Choosing moments to bound the energy of a complete bipartite graph of 3 and 4 sites in the attractive Hubbard model

The seven sites have one orbital each, and the 12 bonds are 3–4, 1–4, 1–5, 1–6, 1–7, 2–4, 2–5, 2–6, 2–7, 3–5, 3–6 and 3–7. The Hamiltonian is H = −t Σ hᵢⱼ + U Σ nᵢ↑nᵢ↓, where hᵢⱼ = Σσ (c†ᵢσ cⱼσ + h.c.) hops along a bond. Here t = 1 and U = −6, so energies are in units of t.

E₀ is the lowest energy of this finite lattice model with seven electrons. Which of eight families of constraints raise a lower bound on it most cheaply?

Bounds are rounded outwards (lower ones down, upper ones up). Unless stated otherwise, gaps and percentages come from the printed numbers.

The one-electron levels are ±3.464 and 0 (five times), so seven free electrons leave an open shell, with five in the five orbitals at 0, at a total of −6.93. With the interaction, the best determinant found gives E₀ ≤ −21.932, and a Lanczos vector of spin 1/2 over 1225 determinants gives E₀ ≤ −22.459. Their difference, 0.527, serves as the correlation energy.

A ground state chosen with total Sᶻ = ½ makes the matrix ⟨A†B⟩ positive semidefinite for A, B in any list of operators, and has ⟨A†(Σnᵢ − 7)⟩ = ⟨A†(Sᶻ − ½)⟩ = 0, so the least ⟨H⟩ under these conditions is a lower bound. The first list has 1, cᵢσ, nᵢ, nᵢ↑nᵢ↓, cᵢ↑cᵢ↓, the spins Sᵢ and their adjoints. Averaging over particle–hole conjugation and the 144 permutations of the sites that preserve H leaves 26 unknown moments, and the bound is −24.929, which up to rounding is the free value plus U for three pairs.

At site 4 the equations of motion are
  [c₄↑, H] = −c₁↑ − c₂↑ − c₃↑ − 6n₄↓c₄↑,
  [n₄↓c₄↑, H] = −6n₄↓c₄↑ − (n₄↓c₁↑ − S⁻₄c₁↓ + c†₁↓c₄↑c₄↓) − (n₄↓c₂↑ − S⁻₄c₂↓ + c†₂↓c₄↑c₄↓) − (n₄↓c₃↑ − S⁻₄c₃↓ + c†₃↓c₄↑c₄↓).
They suggest some of these eight candidates, each taken together with adjoints, spin-rotated images and i ↔ j:
- Hubbard operators: nᵢ↓cᵢ↑ on the 7 sites
- bond hops: c†ᵢσ cⱼσ′ on the 12 bonds
- spin-dressed electrons: Sᶻᵢcⱼ↑ + S⁻ᵢcⱼ↓ on the 12 bonds
- pair-dressed holes: c†ⱼ↓cᵢ↑cᵢ↓ on the 12 bonds
- exchange operators: Sᵢ·Sⱼ on the 12 bonds
- spin twists: Sᵢ×Sⱼ on the 12 bonds
- distant hops: c†ᵢσ cₖσ′ on the 9 pairs i, k two bonds apart
- two-site density matrices: ρ ⪰ 0 on the 12 bonds

Each round tries every candidate left. The table gives the share of the remaining gap that it closes, and in brackets the moments that it adds. Of those that close at least 2% and a third of the round's largest share, the best per added moment is kept. A row ends when its family is kept. Nothing tried in round 5 reaches 2%, so we stop there. Figures for sets whose bounds aren't printed use unrounded values.

candidate | round 1 | round 2 | round 3 | round 4 | round 5
Hubbard operators | 40% (7)
bond hops | 0.1% (22) | 0% (20) | 1% (20) | 49% (15)
spin-dressed electrons | 0% (18) | 4% (19) | 6% (19) | 2% (15) | 0.4% (11)
pair-dressed holes | 0% (15) | 12% (17) | 9% (17) | 27% (13) | 0.3% (9)
exchange operators | 0% (7) | 0% (7) | 0% (7) | 0% (11) | 0% (14)
spin twists | 0% (10) | 0% (10) | 0% (10) | 0% (16) | 0% (22)
distant hops | 0% (24) | 21% (22) | 13% (22)
two-site density matrices | 7% (3) | 13% (0)

round | added | moments | largest block | seconds for the kept set | E₀ ≥ | gap/correlation energy
1 | Hubbard operators | 33 | 6 | 0.04 | −23.935 | 280%
2 | two-site density matrices | 33 | 6 | 0.06 | −23.746 | 244%
3 | distant hops | 55 | 12 | 0.09 | −23.579 | 213%
4 | bond hops | 70 | 16 | 0.1 | −23.034 | 109%

The bond hops work together with the distant hops: they raise the bound by 0.008 in round 3, but by 0.545 in round 4. Once the bond hops are in, the gain from pair-dressed holes falls from 0.300 to 0.002. Leaving one family out of the final set multiplies its gap by 1.50 (Hubbard operators), 1.00 (two-site density matrices), 2.2 (distant hops) and 1.95 (bond hops).

Here are some uncertified moments of the optima found, beside the symmetry-averaged trial state's.

moment | round 1 | round 2 | round 4 | trial state
⟨n₁↑n₁↓⟩ | 0.362 | 0.354 | 0.396 | 0.412
⟨n₄↑n₄↓⟩ | 0.447 | 0.450 | 0.421 | 0.392
⟨h₁₄⟩ | 0.558 | 0.548 | 0.483 | 0.471

The mean occupations per one-electron orbital, each rounded on its own, are:

level | round 1 | round 2 | round 4 | trial state
−3.464 | 1.967 | 1.948 | 1.837 | 1.816
0.000 | 1.000 | 1.000 | 1.000 | 1.000
3.464 | 0.033 | 0.052 | 0.164 | 0.184

With the multipliers checked in interval arithmetic, the families kept give −23.034 ≤ E₀ ≤ −22.459. For other values of U, here is the bracket with the first list and Hubbard operators, and the share of it that one more family closes.

U | −8 | −2 | 1 | 2 | 4 | 8 | 16
E₀ ≤ | −28.131 | −11.771 | −6.136 | −5.457 | −4.380 | −3.005 | −1.748
E₀ ≥ | −29.703 | −12.544 | −6.442 | −5.987 | −5.171 | −3.905 | −2.441
bond hops | 0% | 0% | 0% | 0% | 0% | 0% | 0%
spin-dressed electrons | 3% | 4% | 89% | 87% | 82% | 79% | 77%
pair-dressed holes | 11% | 13% | 0.3% | 1% | 1% | 2% | 2%
exchange operators | 0% | 0% | 0% | 0% | 0% | 0% | 0%
spin twists | 0% | 0% | 0% | 0% | 0% | 0% | 0%
distant hops | 20% | 24% | 0% | 0% | 0% | 0% | 0%
two-site density matrices | 13% | 13% | 0% | 0% | 0% | 0% | 0%